Building the Kantorovich potential of three electrons on 6 sites of a Lieb lattice

A finite lattice model has three electrons, at most one per site. The sites are A (0,0), B (2,0), C (0,1), D (1,1), E (2,1), F (2,2):

  A   B
  C D E
      F

The Coulomb pair energy 60/r is rounded to w = 60, 42, 30, 27, 21 at squared distances r² = 1, 2, 4, 5, 8. The mean occupations are ρ = A 0.5, B 0.8, C 0.3, D 0.4, E 0.6, F 0.4. A plan is a mixture of configurations (lists of occupied sites) with these means, and V is the least mean repulsion of any plan. No quantum state with these occupations has less.

The pair energies are
   B  C  D  E  F
A 30 60 42 27 21
B    27 42 60 30
C       60 30 27
D          60 42
E             60

Given any potential u on the sites, call a configuration's repulsion minus its sum of u its net energy. If c is the lowest of the 20 net energies, averaging gives V ≥ c + Σ u_i ρ_i. Start from the Hartree potential Σ_{j≠i} w_ij ρ_j, rounded: u = A 83, B 88, C 104, D 125, E 119, F 95. The lowest is BCF, with c = 84 − 88 − 104 − 95 = −203, so V ≥ −203 + 302.5 = 99.5.

If every lowest configuration has at most k electrons in a set S, but ρ(S) > k, raising u on S by δ gains δ(ρ(S) − k), until a fuller configuration ties. Each step scans many sets for an S with a large gain. It lists the configurations that are lowest, then one that ties with them soonest and its present net energy. A site written twice counts double, and is raised by 2δ.
1. S = AB has ρ = 1.3 but gets 1 from BCF. ABF has 2 there, at 81 − 83 − 88 − 95 = −185, so δ = 18. Now u = (101, 106, 104, 125, 119, 95), c = −221, V ≥ 104.9.
2. S = BE has ρ = 1.4 but gets 1 from ABF, BCF. BCE has 2 there, at 117 − 106 − 104 − 119 = −212, so δ = 9. Now u = (101, 115, 104, 125, 128, 95), c = −230, V ≥ 108.5.
3. S = DEF has ρ = 1.4 but gets 1 from ABF, BCE, BCF. ADE has 2 there, at 129 − 101 − 125 − 128 = −225, so δ = 5. Now u = (101, 115, 104, 130, 133, 100), c = −235, V ≥ 110.5.
4. S = BDEF has ρ = 2.2 but gets 2 from ABF, ADE, BCE, BCF. BDF has 3 there, at 114 − 115 − 130 − 100 = −231, so δ = 4. Now u = (101, 119, 104, 134, 137, 104), c = −243, V ≥ 111.3.
5. S = ABBDE has ρ = 3.1 but gets at most 3 from ABF, ADE, BCE, BCF, BDF. ABD has 4 there, at 114 − 101 − 119 − 134 = −240, so δ = 3. Now u = (104, 125, 104, 137, 140, 104), c = −252, V ≥ 111.6.

The lowest configurations can now be mixed into ρ, and such a plan attains the bound:
probability | configuration | repulsion | sum of u
0.3 | BCE | 27 + 60 + 30 = 117 | 369
0.2 | ABF | 30 + 21 + 30 = 81 | 333
0.2 | ADE | 42 + 27 + 60 = 129 | 381
0.2 | BDF | 42 + 30 + 42 = 114 | 366
0.1 | ABE | 30 + 27 + 60 = 117 | 369
Hence V = 0.3·117 + 0.2·81 + 0.2·129 + 0.2·114 + 0.1·117 = 111.6, which is 39.78 below the mean field, Σ_{i<j} w_ij ρ_i ρ_j = 151.38. Relative to that 39.78, the gap was 30% initially, 17% after step 1, 2.8% after step 3 and 0.75% after step 4.

Since c doesn't depend on ρ, the same u is a tangent bound for every other density:
charge moved | tangent bound | exact | an optimal plan
0.2 from E to D | 111.6 − 0.2·3 = 111 | 111.3 | 0.2 ABD + 0.2 ADE + 0.2 BCE + 0.2 BDF + 0.1 ABF + 0.1 BCF
0.3 from B to C | 111.6 − 0.3·21 = 105.3 | 108.6 | 0.4 ADE + 0.4 BCF + 0.1 ACE + 0.1 BCE
0.3 from C to E | 111.6 + 0.3·36 = 122.4 | 131.7 | 0.3 ABE + 0.3 BDE + 0.2 AEF + 0.1 BDF + 0.1 BEF
0.3 from F to D | 111.6 + 0.3·33 = 121.5 | 122.7 | 0.3 ABD + 0.3 BCE + 0.2 ADE + 0.1 BDE + 0.1 BDF